Quantum free energy of a curved valley at T = 1

With ħ and Boltzmann's constant 1, H = (p_x² + p_y²)/2 + V on the whole plane, and V = x² + (9/2)y² + (1/2)(x² − 2y)². Bound F = −T ln Z, where Z = tr e^(−H/T).

Bounds are rounded outwards (lower ones down, upper ones up), and the gaps between them come from the printed numbers, unless stated otherwise.

Expanded, V = (1/2)x⁴ − 2x²y + x² + (13/2)y².

Take a Gaussian state centred at (0, 1/20) with covariances [7/20, 0; 0, 3/20] in position and [6/5, 0; 0, 9/5] in momentum. By Wick, ⟨x⁴⟩ = 147/400, ⟨x²y⟩ = 7/400, ⟨x²⟩ = 7/20 and ⟨y²⟩ = 61/400, so ⟨H⟩ = 3/2 + 147/800 − 7/200 + 7/20 + 793/800 = 299/100. The covariances' product has eigenvalues (n + ½)² = 27/100, 21/50, and those Bose occupations give the entropy S = Σ[(n + 1)ln(n + 1) − n ln n] ≈ 0.53828. Any state has ⟨H⟩ − TS ≥ F (Gibbs–Bogoliubov), so F ≤ 2.4518.

Oscillator states |n,m⟩ of frequencies 23/12 and 43/12 about (0, 1/12) have ⟨H⟩ ≈ 0.20416n² + 1.5973n + 3.6056m + 2.6466, whose lowest values are 2.647, 4.448, 6.252, 6.658, 8.054, 9.276. By Peierls's inequality their Boltzmann factors sum to at most Z, so all those with n, m ≤ 17 together give F ≤ 2.4497.

From below, V = (4/3)x² + (9/2)y² − (2/3)y − 1/18 + P with P = (1/2)(x² − 2y − 1/3)² ≥ 0. Dropping P lowers every level, and leaves a harmonic well with floor −13/162 at (0, 2/27) and ω² = 8/3, 9. The floor plus Σ T ln(2 sinh(ω/2T)), about −0.08025 + 0.59916 + 1.44893, gives F ≥ 1.9678.

Golden–Thompson, tr e^(A+B) ≤ tr e^A e^B, puts F above its classical value: Z ≤ (T/2π) ∫e^(−V/T). The first factor is 0.15915, and interval arithmetic puts the integral at most 1.0713, so F ≥ 1.7690.

Jensen's inequality for paths about their centroid (Feynman–Hibbs) smears V with variance 1/(12T) = 1/12 into (1/2)x⁴ − 2x²y + (5/4)x² + (13/2)y² − (1/6)y + 61/96. The same formula then bounds Z from below, with an integral of at least 0.53065, so F ≤ 2.4716.

Another split, picked for its gap in a larger basis, is V = 3x² + (9/2)y² − 4y − 2 + P with P = (1/2)(x² − 2y − 2)². Now keep P, and let Π project on the harmonic well's states of few quanta. The levels of ΠHΠ bound F from above. Replacing P by the smaller PΠ(ΠPΠ)⁻¹ΠP (Bazley–Fox) bounds it from below, and changes only finitely many harmonic levels, so the rest sum exactly. Gaps are relative to the estimated mean energy above V's minimum, Δ ≈ 3.06.
quanta | states | F ≥ | F ≤ | gap/Δ | time
1 | 3 | 2.140 | 2.712 | 19% | <0.01 s
2 | 6 | 2.379 | 2.465 | 2.8% | <0.01 s
4 | 15 | 2.4126 | 2.4170 | 0.14% | <0.01 s
6 | 28 | 2.41349 | 2.41394 | 0.015% | <0.01 s
8 | 45 | 2.413561 | 2.413604 | 0.0014% | 0.01 s
12 | 91 | 2.4135679 | 2.4135686 | 2.3×10⁻⁵% | 0.03 s
With 15 states the first levels lie in [2.619, 2.622], [4.39, 4.41], [6.028, 6.039], [6.63, 6.67], [7.76, 7.82], [8.88, 9.08]. With the first split, 45 states would leave an unrounded gap of 0.0091% of Δ.

These are the bounds on F over a range of temperatures, with each simple method's parameters chosen anew.
T | harmonic: F ≥ | classical: F ≥ | 91 states | Gaussian: F ≤ | Peierls: F ≤ | Hibbs: F ≤
2 | 0.588 | 0.910 | [1.273, 1.274] | 1.374 | 1.367 | 1.284
1 | 1.967 | 1.769 | [2.413, 2.414] | 2.452 | 2.450 | 2.472
1/2 | 2.222 | 1.551 | [2.605, 2.606] | 2.623 | 2.625 | 2.913
1/4 | 2.244 | 1.113 | [2.619, 2.620] | 2.636 | 2.635 | 3.835